Cluster expansion of a lattice gas on the body-centred tetragonal lattice: how to share the energy among clusters

The infinite body-centred tetragonal lattice consists of the integer points (x, y, z) with all three coordinates even or all odd, with metric R² = x² + y² + 3z². Each site has an occupation n = 0 or 1, and H = Σ V nᵢnⱼ + Σ W nᵢnⱼnₖ − Σ μ nᵢ, counting each pair once, with couplings labelled by symmetry class. W acts on every image of the triangle (0,0,0), (2,0,0), (1,1,1) (8 per site).

class | R² | example | pairs per site
1 | 4 | (0,0,0) to (2,0,0) | 2
2 | 5 | (0,0,0) to (1,1,1) | 4
4 | 12 | (0,0,0) to (0,0,2) | 1

Bound the ground-state energy per site, E₀, for (V₁, V₂, V₄, W, μ) = (4, 2, 1, −1, 7), (4, −3, −1, 2, 28) and (10, 4, 2, 3, 79).

With spatial averages θ = ⟨n⟩, P = ⟨nᵢnⱼ⟩ and T = ⟨nᵢnⱼnₖ⟩, the energy per site is E = 2V₁P₁ + 4V₂P₂ + V₄P₄ + 8WT − μθ. If a cluster's energy ε averages to E over its symmetry images, then E₀ ≥ min ε. Equal shares divide each coefficient by the number of such terms in the cluster. Optimized shares, from a linear program, move weight between terms that are congruent under the lattice's symmetries. Consistent marginals also allow differences of congruent products that are not in H, which average to zero too. Every bound is checked exactly on all states. The clusters need not be nested, and a site's letter also stands for its value.

sites | cluster | terms in θ, P₁, P₂, P₄, T | states up to symmetry
6 | a (1,1,−1), b (0,0,0), c (2,0,0), d (0,2,0), e (2,2,0), f (1,1,1) | 6, 4, 8, 1, 8 | 18
8 | a (1,−1,−1), b (1,1,−1), c (0,0,0), d (2,0,0), e (1,−1,1), f (1,1,1), g (0,0,2), k (2,0,2) | 8, 4, 12, 4, 12 | 55
10 | a (0,−2,0), b (−2,0,0), c (0,0,0), d (2,0,0), e (0,2,0), f (−1,−1,1), g (1,−1,1), k (−1,1,1), l (1,1,1), m (0,0,2) | 10, 8, 16, 1, 20 | 204
13 | a (0,0,0), b (2,0,0), c (0,2,0), d (2,2,0), e (1,−1,1), f (−1,1,1), g (1,1,1), k (3,1,1), l (1,3,1), m (0,0,2), o (2,0,2), p (0,2,2), r (2,2,2) | 13, 12, 24, 4, 32 | 708

The 6-site cluster can be checked by hand. The table below lists its states up to symmetry, with their sums of the terms in θ, P₁, P₂, P₄, T, and their energies.
For (4, 2, 1, −1, 7), equal shares for (θ, P₁, P₂, P₄, T) are (−7/6, 2, 1, 1, −1), which gives ε₁ ≥ −7/3. Adding −(1/3)(a + f) + (1/6)(b + c + d + e), which averages to 0, gives ε₁′ ≥ −2.
For (4, −3, −1, 2, 28), equal shares are (−14/3, 2, −3/2, −1, 2), which gives ε₂ ≥ −77/3. Adding 5(a + f) − (5/2)(b + c + d + e), which averages to 0, gives ε₂′ ≥ −62/3.
For (10, 4, 2, 3, 79), equal shares are (−79/6, 5, 2, 2, 3), which gives ε₃ ≥ −128/3. Adding (10/3)(a + f) − (5/3)(b + c + d + e), which averages to 0, gives ε₃′ ≥ −118/3.

abcdef | sums of its terms | 6ε₁ | 2ε₁′ | 6ε₂ | 6ε₂′ | 6ε₃ | 6ε₃′
000000 | 0, 0, 0, 0, 0 | 0 | 0 | 0 | 0 | 0 | 0
000001 | 1, 0, 0, 0, 0 | −7 | −3 | −28 | 2 | −79 | −59
000010 | 1, 0, 0, 0, 0 | −7 | −2 | −28 | −43 | −79 | −89
000011 | 2, 0, 1, 0, 0 | −8 | −3 | −65 | −50 | −146 | −136
000110 | 2, 1, 0, 0, 0 | −2 | 0 | −44 | −74 | −128 | −148
000111 | 3, 1, 2, 0, 1 | −3 | −1 | −78 | −78 | −165 | −165
001100 | 2, 0, 0, 0, 0 | −14 | −4 | −56 | −86 | −158 | −178
001101 | 3, 0, 2, 0, 0 | −9 | −3 | −102 | −102 | −213 | −213
001110 | 3, 2, 0, 0, 0 | 3 | 2 | −60 | −105 | −177 | −207
001111 | 4, 2, 3, 0, 2 | 2 | 1 | −91 | −106 | −184 | −194
011110 | 4, 4, 0, 0, 0 | 20 | 8 | −64 | −124 | −196 | −236
011111 | 5, 4, 4, 0, 4 | 13 | 5 | −80 | −110 | −155 | −175
100001 | 2, 0, 0, 1, 0 | −8 | −4 | −62 | −2 | −146 | −106
100011 | 3, 0, 2, 1, 0 | −3 | −2 | −108 | −63 | −201 | −171
100111 | 4, 1, 4, 1, 2 | 2 | 0 | −118 | −88 | −190 | −170
101101 | 4, 0, 4, 1, 0 | 2 | 0 | −154 | −124 | −256 | −236
101111 | 5, 2, 6, 1, 4 | 7 | 2 | −128 | −113 | −179 | −169
111111 | 6, 4, 8, 1, 8 | 12 | 4 | −102 | −102 | −102 | −102

For (4, 2, 1, −1, 7), take particles only where x + y + z ≡ 0 mod 4 (4-site cell, space group I4/mmm). Its moments (θ, P₁, P₂, P₄, T) are (1/4, 0, 0, 0, 0), so E₀ ≤ −7/4. The table gives a lowest state of each cluster under equal shares, and its lower bounds. Gaps, in brackets, are relative to the ordering energy (a uniformly random configuration’s energy minus this one’s), −1/4 + 7/4 = 3/2. Consistent marginals gain nothing over optimized shares on these clusters.

sites | lowest state | equal | optimized
6 | 001100 | −7/3 (39%) | −2 (17%)
8 | 01001001 | −47/24 (14%) | −7/4
10 | 1101100001 | −7/2 (117%) | −7/4
13 | 0000110110000 | −28/13 (27%) | −7/4

So E₀ = −7/4. On 6 sites equal shares pick 001100, which, averaged over the cluster's symmetries, gives ⟨b⟩ = 1/2 but ⟨a⟩ = 0, although these are congruent.

For (4, −3, −1, 2, 28), take vacancies only at (0,0,0), with periods (2,2,0), (2,−2,0), (0,0,2) (4-site cell, space group P4/mmm). Its moments are (3/4, 1/2, 1/2, 3/4, 1/4), so E₀ ≤ −79/4. Gaps, in brackets, are relative to the ordering energy, −53/4 + 79/4 = 13/2. Consistent marginals gain nothing over optimized shares on these clusters.

sites | lowest state | equal | optimized
6 | 101101 | −77/3 (91%) | −62/3 (14%)
8 | 11010111 | −119/6 (1.3%) | −79/4
10 | 1101101101 | −241/10 (67%) | −79/4
13 | 1111110111111 | −995/39 (89%) | −79/4

So E₀ = −79/4.

For (10, 4, 2, 3, 79), take particles only where x + y + z ≡ 0, 1 mod 4 (4-site cell, space group I4₁/amd). Its moments are (1/2, 0, 1/4, 0, 0), so E₀ ≤ −71/2. Gaps, in brackets, are relative to the ordering energy, −27 + 71/2 = 17/2. Consistent marginals gain nothing over optimized shares on these clusters.

sites | lowest state | equal | optimized
6 | 101101 | −128/3 (84%) | −118/3 (45%)
8 | 11010111 | −451/12 (25%) | −71/2
10 | 1101101101 | −493/10 (162%) | −71/2
13 | 0110110111001 | −1688/39 (92%) | −71/2

So E₀ = −71/2.

The linear programs for the two largest clusters took 0.1 s on 10 sites and 0.3 s on 13 sites.